How much frustration a ferromagnet on a bond-depleted face-centred cubic lattice survives, J = (−1, J₂)

Spins 1/2 sit on an infinite face-centred cubic lattice with 1/6 of its bonds removed. Its 3D cell has two sites (A1, A2), and A2(1,0,0) is A2 shifted by (1,0,0) cells. Each cell's ten bonds form two symmetry classes:
class 1, J₁ = −1: A1–A2, A1–A2(1,0,0), A1–A2(0,−1,0), A1–A2(0,0,−1), A1–A2(1,−1,0), A1–A2(1,0,−1), A1–A2(0,−1,−1), A1–A2(1,−1,−1) (making a connected net)
class 2, J₂ > 0: A1–A1(1,0,0), A2–A2(0,1,0) (making chains)
H = Σ J Sᵢ·Sⱼ counts each bond once, with ħ = 1. Bound J₂*, the largest J₂ at which the fully polarized state is a ground state.

Bounds are rounded outwards (lower ones down, upper ones up), and a tiny safety margin can shift even round values. Gaps and percentages come from the printed bounds.

Let p₁, p₂ average the singlet projector Π = 1/4 − S·S by class. A cell's energy exceeds the polarized state's by 8p₁ − 2J₂p₂. Three spins obey aΠ₁₂ + bΠ₂₃ ≥ Π₁₃/(1/a + 1/b) for a, b > 0, like conductances in series. The path A1–A2(1,0,0)–A1(1,0,0) spans a class-2 bond. Sharing each ferromagnetic coupling among that path's symmetry copies gives 2 to each of its two class-1 bonds. So J₂* ≥ 1/(2 × 1/2) = 1.

To test a magnon, tilt the spins by small angles proportional to u = 0, 1 on A1, A2, changing sign with each step along the second axis. A bond's Π is then proportional to (Δu)², and by class Σ(Δu)² is 8 × 1² = 8 and 4. So J₂* ≤ 8/4 = 2.

Each of these optimized states lies below the polarized one for J₂ over its entry, by interval arithmetic.
state | J₂* ≤
two magnons over 3000 nearby relative positions, with Bloch phases (180°, 180°, 0°) per cell | 1.815
three magnons over 9000 nearby relative positions, with Bloch phases (0°, 0°, 0°) per cell | 1.806
four magnons over 12000 nearby relative positions, with Bloch phases (180°, 0°, 0°) per cell | 1.797
four unentangled spins, repeated by (1,1,0) (1,0,−1) (1,−1,0), with p₂ = 0.50 | 2.001
two 11-site clusters, repeated by (2,−1,−1) (1,2,1) (0,2,−1), with p₂ = 0.67 | 1.479
one 16-site cluster joined by two 4-site gates, repeated by (2,0,−1) (1,1,1) (0,2,−1), with p₂ = 0.69 | 1.454

Spread the coefficients of 8p₁ − 2J₂p₂ over a cluster to make an operator W, perhaps with added terms whose weights cancel over equivalent places. If W ≥ 0, then summing its symmetry copies shows that no state lies below the polarized one, so J₂* ≥ J₂. Here are six of 48 clusters tried with tuned weights, each the best trade-off of bound and simplicity in its size range, except III, picked as a weaker contrast:
I, a triangle: A1, A2, A1(−1,0,0)
II, a triangle with five of its 20 neighbours: A1, A2, A1(−1,0,0), A2(0,−1,0), A2(0,0,−1), A2(0,1,0), A1(0,1,0), A1(−1,1,0)
III, a class-2 bond with four of its 14 neighbours and four further sites: A1, A1(1,0,0), A2(1,0,0), A2(1,−1,0), A2(1,0,−1), A2(1,−1,−1), A1(0,1,0), A1(0,−1,0), A1(1,1,0), A1(1,−1,0)
IV, A1 with its ten neighbours: A1, A1(1,0,0), A1(−1,0,0), A2, A2(1,0,0), A2(0,−1,0), A2(0,0,−1), A2(1,−1,0), A2(1,0,−1), A2(0,−1,−1), A2(1,−1,−1)
V, A1 with its ten neighbours and two further sites: A1, A1(1,0,0), A1(−1,0,0), A2, A2(1,0,0), A2(0,−1,0), A2(0,0,−1), A2(1,−1,0), A2(1,0,−1), A2(0,−1,−1), A2(1,−1,−1), A1(0,1,0), A1(0,−1,0)
VI, a class-2 bond with four of its 14 neighbours and eight further sites: A1, A1(1,0,0), A2(1,0,0), A2(1,−1,0), A2(1,0,−1), A2(1,−1,−1), A1(0,1,0), A1(0,−1,0), A1(1,1,0), A1(1,−1,0), A2(1,1,0), A2(1,−2,0), A2(1,1,−1), A2(1,−2,−1)
The table has the best J₂ at which a search by Newton's method certified each, to 0.001, with the number of free weights in brackets.
cluster | sites | equal weights | tuned weights | added pair terms | added four-site terms | gap relative to 1.454 | seconds
I | 3 | 0.999 | none free | none free | not run | 31% | <0.1
II | 8 | 1.084 | 1.149 (3) | none free | 1.149 (6) | 21% | 1
III | 10 | 0.999 | 0.999 (3) | none free | 0.999 (8) | 31% | 1
IV | 11 | 1.090 | 1.181 (2) | none free | 1.181 (5) | 19% | 1
V | 13 | 0.859 | 1.181 (3) | 1.189 (6) | not run | 18% | 7
VI | 14 | 1.137 | 1.187 (5) | 1.188 (8) | not run | 18% | 12

At J₂ = 1.18, number the sites of IV from 1 to 11 and share out these weights evenly:
Π, class 1, total 8: 5.99 over 1–4, 1–5, 1–6, 1–7, 1–8, 1–9, 1–10, 1–11; 2.01 over 2–5, 2–8, 2–9, 2–11, 3–4, 3–6, 3–7, 3–10
Π, class 2, total −2.36: −1.5 over 1–2, 1–3; −0.86 over 4–6, 5–8, 7–10, 9–11
Interval Cholesky factorization proves W ≥ 0.00099 outside the polarized multiplet, where it vanishes, so J₂* ≥ 1.18. The table's 1.181 comes from a separate certificate at that J₂, with the weights tuned to seven decimals.

The best lower bound is the table's entry for V with added pair terms, whose certificate isn't printed. So 1.189 ≤ J₂* ≤ 1.454. Cluster V closes 42% of the distance from 1 to 1.454. The softest single magnon found would put the threshold at 2.000, which the state of one 16-site cluster joined by two 4-site gates proves too high by at least 0.546.